Anisotropic Rabi model with a Stark term: which of two sectors lies lower

A doublet (σz = ±1, σ₊ = σ₋† = |↑⟩⟨↓|) couples to an untruncated oscillator a. In units of a's quantum,
H = a†a + 1.5σz − 0.5σz a†a + (aσ₊ + a†σ₋) + 0.2(a†σ₊ + aσ₋).
E₁ is the lowest energy among the states that H connects to |0,↓⟩ (no quanta), and E₂ the same for |0,↑⟩. Enclose E₂ − E₁.

Bounds, which may include a small safety margin, are rounded outwards (lower ones down, upper ones up), and pivots are rounded down. Gaps come from the printed numbers.

First sector. aσ₊ annihilates |0,↓⟩, and a†σ₊ and a†σ₋ alternately generate |0,↓⟩, |1,↑⟩, |2,↓⟩, |3,↑⟩, |4,↓⟩, …. In this chain d(n) = ⟨n|H|n⟩ and β(n) = ⟨n−1|H|n⟩², counting sites from 0.
|2j,↓⟩: d(2j) = 2j − 1.5 + 0.5(2j) = 3j − 1.5, β(2j) = 2j.
|2j+1,↑⟩: d(2j+1) = (2j+1) + 1.5 − 0.5(2j+1) = j + 2, β(2j+1) = 0.04(2j+1).
Thus d = −1.5, 2, 1.5, 3, 4.5, 4, 7.5, 5, … and β = 0, 0.04, 2, 0.12, 4, 0.2, 6, 0.28, ….

Second sector. aσ₋ annihilates |0,↑⟩, and a†σ₋ and a†σ₊ alternately generate |0,↑⟩, |1,↓⟩, |2,↑⟩, |3,↓⟩, |4,↑⟩, ….
|2j,↑⟩: d(2j) = 2j + 1.5 − 0.5(2j) = j + 1.5, β(2j) = 0.04(2j).
|2j+1,↓⟩: d(2j+1) = (2j+1) − 1.5 + 0.5(2j+1) = 3j, β(2j+1) = 2j+1.
Thus d = 1.5, 0, 2.5, 3, 3.5, 6, 4.5, 9, … and β = 0, 1, 0.08, 3, 0.16, 5, 0.24, 7, ….

In the first sector, ψ = (50, −4, 2) has Σψ² = 2520 and Σdψ² = −3750 + 32 + 6 = −3712, and the links subtract 2(200√0.04 + 8√2) ≥ 102.6, so ⟨H⟩ ≤ (−3712 − 102.6)/2520 ≤ −1.513. For any weight q > 0, a link can lower the energy by at most qψ(n)² + (β/q)ψ(n−1)², by a completed square. So H ≥ diag R, with R(n) = d(n) − q(n) − β(n+1)/q(n+1) and q(0) = 0. In the second sector, q(2j) = 0.4(2j) and q(2j+1) = 2j+1 give
R(2j) = j + 1.5 − 0.4(2j) − 1 = 0.2j + 0.5,
R(2j+1) = 3j − (2j+1) − 0.1 = j − 1.1.
Beyond site 3, R(n) ≥ R(4) = 0.9 ≥ x = −0.531, so there the pivots of H − x, eliminated inwards by p(n) = d(n) − x − β(n+1)/p(n+1), are at least q(n). From q(4) = 1.6, rounding down:
p(3): 3.531 − 0.16/1.6 → 3.431
p(2): 3.031 − 3/3.431 → 2.156
p(1): 0.531 − 0.08/2.156 → 0.493
p(0): 2.031 − 1/0.493 → 0.002
All are positive, so E₂ ≥ −0.531 > −1.513 ≥ E₁.

Conversely, for E₂, ψ = (25, −50, 6, −3) has Σψ² = 3170 and Σdψ² = 937.5 + 90 + 27 = 1054.5, and the links subtract 2(1250√1 + 300√0.08 + 18√3) ≥ 2732, so ⟨H⟩ ≤ (1054.5 − 2732)/3170 ≤ −0.529. For E₁, q(2j) = 1.25(2j) and q(2j+1) = 0.4(2j+1) give
R(2j) = 3j − 1.5 − 1.25(2j) − 0.1 = 0.5j − 1.6,
R(2j+1) = j + 2 − 0.4(2j+1) − 0.8 = 0.2j + 0.8.
Beyond site 3, R(n) ≥ R(4) = −0.6 ≥ x = −1.516, and from q(4) = 5:
p(3): 4.516 − 4/5 → 3.716
p(2): 3.016 − 0.12/3.716 → 2.983
p(1): 3.516 − 2/2.983 → 2.845
p(0): 0.016 − 0.04/2.845 → 0.001
Hence 0.982 ≤ E₂ − E₁ ≤ −0.529 + 1.516 = 0.987.

With more digits, and the two gaps' sum relative to the splitting of about 0.984:
last site kept | E₁ | E₂ | both gaps/splitting | decided | time
1 | [−1.5148, −1.5113] | [−0.581, −0.499] | 0.087 | yes | 7 ms
2 | [−1.51415, −1.51403] | [−0.532, −0.521] | 0.011 | yes | 6 ms
3 | [−1.5140681, −1.5140617] | [−0.52979, −0.52945] | 3.5e-4 | yes | 7 ms
4 | [−1.51406690, −1.51406679] | [−0.529624, −0.529579] | 4.6e-5 | yes | 6 ms
So 0.984442 ≤ E₂ − E₁ ≤ 0.984488 from the last row, against 1.5 without the coupling. The last row's upper states have ⟨a†a⟩ ≈ 0.00716 and ⟨σz⟩ ≈ −0.990, against ⟨a†a⟩ ≈ 0.828 and ⟨σz⟩ ≈ −0.589 (uncertified).

With the couplings scaled by λ:
λ | E₂ − E₁
0.25 | [1.45, 1.46]
0.5 | [1.34, 1.35]
0.75 | [1.17, 1.18]
1 | [0.984, 0.985]
1.25 | [0.769, 0.770]
1.5 | [0.542, 0.543]
2 | [0.109, 0.110]